One proton and five neutrons in the 0g9/2 shell with pairing and a quadrupole force: bounds on the lowest I = 1, T = 2 level

One proton and five neutrons occupy one j = 9/2 orbit, a finite basis of 20 states, as in the simplest model of ⁸⁶Nb on a ⁸⁰Zr core. In MeV,
H = −2 n₀ − 0.88 n₁ − 0.65 n₂ − 0.35 n₃ − 0.02 n₄ + 0.29 n₅ + 0.48 n₆ + 0.48 n₇ + 0.18 n₈ − 0.55 n₉,
where n_J counts the pairs of angular momentum J = 0, …, 9 (isospin 1 for even J, 0 for odd). The pair energies are those of a quadrupole–quadrupole attraction, rounded, with a further 1 MeV of attraction for J = 0. Bound E, the lowest of the seven levels with total spin I = 1 and isospin T = 2.

Bounds are rounded outwards (lower ones down, upper ones up), and the certificate's collected terms down. Gaps and percentages come from the printed numbers.

⟨H⟩ depends only on the mean n_J ≥ 0, so minimizing it under any conditions that every state obeys bounds E from below. There are 6·5/2 = 15 pairs, so E ≥ 15·(−2) = −30. Written as a sum over pairs, T² fixes Y = n₀ + n₂ + n₄ + n₆ + n₈ at T(T + 1)/2 + 3·6·4/8 = 12. Likewise I² fixes X = 2 n₁ + 6 n₂ + 12 n₃ + 20 n₄ + 30 n₅ + 42 n₆ + 56 n₇ + 72 n₈ + 90 n₉ at I(I + 1) + 6·4·j(j + 1) = 2 + 594 = 596. These sum rules give −15.78, at n₀ = 269/36, n₈ = 163/36 and n₉ = 3.

The square of the rank-k multipole operator (k = 2, …, 9) can't be negative. Recoupled into pairs, it is G_k = 6 + 2 Σ R_k(J) n_J ≥ 0, with R_k(J) = −10(−1)^J{9/2 9/2 J; 9/2 9/2 k} (a 6j symbol). The isovector one (k ≥ 1) is G′_k = 18 + 2 (Σ_(J even) − 3 Σ_(J odd)) R_k(J) n_J ≥ 0. The SO(5) quasi-spin Casimir gives n₀ = [(6 − v)(20 − v)/4 + t(t + 1) − 6]/10 at seniority v and reduced isospin t. State counting allows (v, t) = (2, 0), (4, 1) and (6, 2), with n₀ = 6/5, 2/5 and 0, so n₀ ≤ 6/5.

Of these 18 inequalities the minimum violates seven. Each step imposes the violated one that raises the bound most. Only the closest runners-up are named, and bounds come from the unrounded minima.
1. Imposing n₀ ≤ 6/5 gives E ≥ −7.79, at n₀ = 6/5, n₂ ≈ 6.842, n₈ ≈ 3.958 and n₉ = 3. In its place, G₃ (which was −12) would give −9.46, G₅ (which was −11) would give −10.61 and G₉ (which was −8.9) would give −10.67.
2. G₉ = 6 − (92378 n₀ − 75582 n₁ + 50388 n₂ − 27132 n₃ + 11628 n₄ − 3876 n₅ + 969 n₆ − 171 n₇ + 19 n₈ − n₉)/46189 is −3.87 there. Imposing G₉ ≥ 0 gives E ≥ −6.82, at n₀ = 6/5, n₁ ≈ 1.25, n₂ ≈ 5.17, n₈ ≈ 5.63 and n₉ ≈ 1.75. In its place, G₃ (which was −3.3) would give −6.84 and G′₁ (which was −7.6) would give −7.38.
3. G₃ = 6 − (6006 n₀ + 4550 n₁ + 2093 n₂ − 555 n₃ − 2429 n₄ − 2709 n₅ − 1120 n₆ + 1568 n₇ + 2940 n₈ − 1764 n₉)/3003 is −6.38 there. Imposing G₃ ≥ 0 gives E ≥ −5.88, at n₀ = 6/5, n₁ ≈ 0.640, n₂ ≈ 3.54, n₄ ≈ 3.11, n₈ ≈ 4.15 and n₉ ≈ 2.36.
Now all 18 hold. For a certificate, subtract the conditions with rounded multipliers, collect terms, and give all 15 pairs the lowest coefficient:
H ≥ H − 0.7808 (6/5 − n₀) − 0.369 G₉ − 0.1467 G₃ − 1.088 (Y − 12) − 0.007106 (X − 596)
≥ 13.2600 − 1.2758 n₀ − 1.2758 n₁ − 1.2759 n₂ − 0.6792 n₃ − 1.2759 n₄ − 0.0865 n₅ − 0.9535 n₆ + 0.1572 n₇ − 1.2759 n₈ − 1.2758 n₉
≥ 13.2600 − 15·1.2759 ≥ −5.88.
Leaving out one group at a time, the linear program falls to −7.38 without the odd-rank G_k and to −6.75 without seniority, and can spare the G′_k or the even-rank G_k.

Trial states in this sector bound E from above. One of greatest G₂, with n_J ≈ 0.73, 0.57, 2.18, 0.45, 2.41, 0.52, 2.54, 0.73, 4.15, 0.74, gives E ≤ −1.50. The best I = 1, T = 2 vector in 171 determinants (50 ms), with n_J ≈ 0.99, 0.73, 1.54, 0.55, 2.39, 0.57, 2.64, 0.59, 4.44, 0.55, gives E ≤ −1.64. The best vector's excess of 4.24 MeV over −5.88 comes from the certificate's terms (multiplier times value in the unrounded state), led by 0.369·3.26 for G₉ (28%), 0.3224·2.64 for n₆ (20%), 1.4331·0.590 for n₇ (20%), 1.1894·0.574 for n₅ (16%) and 0.5967·0.549 for n₃ (8%).

For O of the form a†a†a† (T1) or a†a†a (T2), the three-body terms of O†O + OO† ≥ 0 cancel, which leaves 49 matrix conditions on the n_J, of size ≤ 10. Step 3 violates eleven, above all T2 at rank 9/2 and isospin 1/2. That one implies −46 n₀ + 152 n₁ − 36 n₂ + 139 n₃ − 4 n₄ + 71 n₅ + 21 n₆ + 6 n₇ + 24 n₈ − 35 n₉ ≥ 0, where step 3 has −81, and this cut alone gives −5.48. With all 49, a minimum (uncertified) has n_J ≈ 1.20, 0.65, 2.63, 0.29, 3.38, 0.00, 0.75, 0.00, 4.04, 2.06.
conditions | E ≥ | gap | time
sum rules | −15.78 | 592% | <1 ms
linear program | −5.88 | 177% | 2 ms
+ T1 | −5.88 | 177% | 20 ms
+ T2 | −4.90 | 136% | 50 ms
Gaps to the upper bound are shares of the 2.39 MeV of binding below 0.75, the mean energy of all T = 2 states. So −4.90 ≤ E ≤ −1.64 MeV, with the lower bound from the T2 row, whose own certificate isn't printed.

For 6 nucleons and I = 1, each isospin has its own value of Y, and so its own two lower bounds and upper bound:
T | levels | linear program | + T1, T2 | E ≤
0 | 13 | −8.81 | −7.73 | −5.46
1 | 10 | −7.18 | −6.32 | −3.79
2 | 7 | −5.88 | −4.90 | −1.64
The best trial state has T = 0, but these figures don't exclude T = 1 as the lowest.